Three strictly correlated electrons in a row of three model atoms

On a continuous line, the density ρ is a sum of normalized peaks, with weights 1 for exp(−3|x|), 1.1 for exp(−2|x − 5|) and 0.9 for exp(−3|x − 9|). Pairs at distance d repel with w = 1/d. V is the least mean repulsion of any plan, a joint distribution of the three positions with density ρ.

Bounds on the repulsion are rounded outwards (lower ones down, upper ones up), but the terms of a sum to the nearest. Gaps come from the printed numbers.

Let N(x) be the mean number to the left of x. For falling, convex w, Seidl's plan is optimal (Colombo, De Pascale and Di Marino): draw t uniformly from (0, 1), and put the electrons where N(x) = t, t + 1 and t + 2. It keeps the count in every interval as steady as whole numbers allow. Here the electrons' territories meet at x = 1.98 and 5.85.

To bound its energy, cut t into K equal slices. Since w is convex, a pair's mean repulsion in a slice is at least w at its mean distance (Jensen), and at most the chord of w there, drawn across all distances that the positions' ranges allow (w at the least, if they are unbounded). For K = 5, with the chords from unrounded positions:
t | ranges of the positions | mean positions | repulsion ≥ | ≤
0 to 0.2 | −∞ to −0.31, 1.98 to 4.49, 5.85 to 8.50 | −0.639, 4.000, 7.258 | 0.2156 + 0.1266 + 0.3069 ≥ 0.649 | 1.122
0.2 to 0.4 | −0.31 to −0.07, 4.49 to 4.84, 8.50 to 8.87 | −0.177, 4.687, 8.715 | 0.2056 + 0.1125 + 0.2483 ≥ 0.566 | 0.570
0.4 to 0.6 | −0.07 to 0.07, 4.84 to 5.05, 8.87 to 9.04 | 0.00, 4.95, 8.96 | 0.2020 + 0.1116 + 0.2494 ≥ 0.563 | 0.565
0.6 to 0.8 | 0.07 to 0.31, 5.05 to 5.30, 9.04 to 9.27 | 0.18, 5.16, 9.14 | 0.2008 + 0.1116 + 0.2513 ≥ 0.563 | 0.565
0.8 to 1 | 0.31 to 1.98, 5.30 to 5.85, 9.27 to ∞ | 0.63, 5.53, 9.60 | 0.2041 + 0.1115 + 0.2457 ≥ 0.561 | 0.646

Averaging over the slices, with the last upper bound standing for V in gap/V:
K | V ≥ | V ≤ | gap/V | time
1 | 0.578 | no bound | – | 0.01 s
2 | 0.578 | 1.014 | 75% | 0.01 s
5 | 0.5804 | 0.6936 | 19% | 0.02 s
20 | 0.5831 | 0.5972 | 2.4% | 0.08 s
100 | 0.58366 | 0.58495 | 0.22% | 0.4 s
500 | 0.583712 | 0.583836 | 0.021% | 2 s

The dual certificate is the Kantorovich potential u, whose slope at x is the leftward force from the other electrons when one is at x. With u(−∞) = 0, uncertified and from unrounded positions:
x | ρ | N(x) | the others | u′ | u
−1 | 0.075 | 0.025 | 3.5, 6.0 | 0.071 | 0.451
0 | 1.5 | 0.500 | 5.0, 9.0 | 0.053 | 0.512
1 | 0.075 | 0.975 | 5.7, 10.0 | 0.057 | 0.566
2 | 0.0064 | 1.000 | −2.8, 5.9 | 0.023 | 0.631
3 | 0.020 | 1.010 | −1.3, 5.9 | 0.065 | 0.665
4 | 0.15 | 1.074 | −0.6, 6.5 | 0.110 | 0.768
5 | 1.1 | 1.550 | 0.0, 9.0 | 0.022 | 0.799
6 | 0.15 | 2.026 | −1.0, 3.5 | −0.176 | 0.794
7 | 0.023 | 2.091 | −0.6, 4.1 | −0.136 | 0.621
8 | 0.070 | 2.121 | −0.5, 4.2 | −0.085 | 0.514
9 | 1.4 | 2.550 | 0.0, 5.0 | −0.075 | 0.437
10 | 0.067 | 2.978 | 1.0, 5.8 | −0.068 | 0.363

Moving the peaks, with their shapes fixed (K = 200):
centres | V ≥ | V ≤
0, 2.5, 4.5 | 1.12831 | 1.12897
0, 3.75, 6.75 | 0.76690 | 0.76738
0, 7.5, 13.5 | 0.40102 | 0.40163
0, 10, 18 | 0.31001 | 0.31068